Effective mass along ∇x from the ground state's density, in a face-centred cubic lattice with space group Fd3̄m

In the infinite continuum, H = −∇² + (∇²√ρ)/√ρ has ground state √ρ, where

ρ = 1 − 0.35 C₁ − 0.15 C₂
C₁ = sin(x + y) sin z + cos(x − y) cos z
C₂ = cos 4x + cos 4y + cos 4z

For small k along ∇x the lowest band is φ|k|². Bound φ = m/m*, which is also a mean-field condensate's superfluid fraction at this density.

Bounds are rounded outwards (lower ones down, upper ones up). Percentages come from the printed numbers.

For periodic u, the state √ρ exp(iκ(x + u)) has energy κ²J, where J = ⟨ρ|∇(x + u)|²⟩ is a mean over the cell. The best u is exact to order κ², so φ = min J. Subdividing the cell proves 0.19 ≤ ρ ≤ 1.95, so φ ≥ 0.19. By Cauchy–Schwarz, any conserved current also gives a lower bound. A uniform one gives φ ≥ 1/⟨1/ρ⟩ ≥ 0.88, and straight streamlines (Leggett) the mean of each line's harmonic mean, φ ≥ 0.91. At fixed x, ρ averages to 1 − 0.15 cos 4x, so the best u(x) gives the harmonic mean of that, φ ≤ 0.989.

Any u has a residual r = ∇·ρ∇(x + u), and correcting it would lower J by exactly ⟨r (−∇·ρ∇)⁻¹ r⟩. Replacing ρ there by its extremes puts the minimum between J − R/0.19 and J − R/1.95, where R = ⟨r (−∇²)⁻¹ r⟩. These ten waves are needed, with −∇²f = tf:

wave | t | mean square
f₁ = cos(x + y) sin z − sin(x − y) cos z | 3 | 1/2
f₂ = sin 4x | 16 | 1/2
f₃ = cos 2x sin 2y + cos 2x sin 2z | 8 | 1/2
f₄ = sin(3x + y) cos z + cos(3x − y) sin z | 11 | 1/2
f₅ = sin(x + 3y) cos z − cos(x − 3y) sin z + cos(x + y) sin 3z + sin(x − y) cos 3z | 11 | 1
f₆ = sin 2x cos 2y cos 2z | 12 | 1/8
f₇ = cos(5x + y) sin z − sin(5x − y) cos z | 27 | 1/2
f₈ = cos(x + 5y) sin z − sin(x − 5y) cos z + cos(x + y) sin 5z − sin(x − y) cos 5z | 27 | 1
f₉ = sin 4x cos 4y + sin 4x cos 4z | 32 | 1/2
f₁₀ = sin 8x | 64 | 1/2

∇x·∇C₁ = f₁ and ∇x·∇C₂ = −4 f₂. So u = 0 has r = −0.35 f₁ + 0.6 f₂ and R = 0.35²×(1/2)/3 + 0.6²×(1/2)/16 ≈ 0.03167, giving 0.833 ≤ φ ≤ 0.984, which gains nothing from below. Next vary u in f₁ and f₂.

−∇·(C₁∇f₁) = 2 f₃ − 3 f₆
−∇·(C₂∇f₁) = −(1/2) f₄ + (1/2) f₅ + (7/2) f₇ + (7/2) f₈
−∇·(C₁∇f₂) = 6 f₄ − 10 f₇
−∇·(C₂∇f₂) = 16 f₉ + 16 f₁₀

With coefficients c₁ and c₂, J = 1 + 0.35 c₁ − 0.6 c₂ + 1.5 c₁² + 8 c₂². Near its minimum, u = −0.12 f₁ + 0.04 f₂ has J ≈ 0.9684 and
r = 0.01 f₁ − 0.04 f₂ − 0.084 f₃ + 0.093 f₄ − 0.009 f₅ + 0.126 f₆ − 0.203 f₇ − 0.063 f₈ + 0.096 f₉ + 0.096 f₁₀.
Then R ≈ 0.00220 (its largest parts being 35% from f₇, 20% from f₃ and 18% from f₄), so 0.956 ≤ φ ≤ 0.968. The best u has the symmetry of ∇x·∇ρ, and all such waves up to a cutoff give:

symmetrized waves in u | J ≤ | φ ≥ | φ ≤ | width/(1 − φ) | time
6 with t ≤ 16 | 0.9675 | 0.9615 | 0.9669 | 16% | 0.7 ms
14 with t ≤ 27 | 0.9665 | 0.9648 | 0.9664 | 4.7% | 0.5 ms
31 with t ≤ 51 | 0.96621 | 0.96567 | 0.96616 | 1.4% | 0.7 ms
70 with t ≤ 91 | 0.966082 | 0.966043 | 0.966079 | 0.11% | 1 ms
154 with t ≤ 163 | 0.9660719 | 0.9660683 | 0.9660716 | 0.0097% | 2 ms
343 with t ≤ 276 | 0.96607082 | 0.96607066 | 0.96607080 | 0.00041% | 8 ms

So 1.03512082 ≤ m*/m ≤ 1.03512098. Second order in ρ − 1 gives 1 − 0.03167, which is provably too high, by about 6.7% of 1 − φ.

Changing the modulation gives:

ρ | second order | certified φ
1 − 0.175 C₁ − 0.075 C₂ | 0.9921 | [0.9919, 0.9920]
1 − 0.15 C₂ | 0.9888 | [0.9885, 0.9886]
1 − 0.35 C₁ | 0.9796 | [0.9789, 0.9790]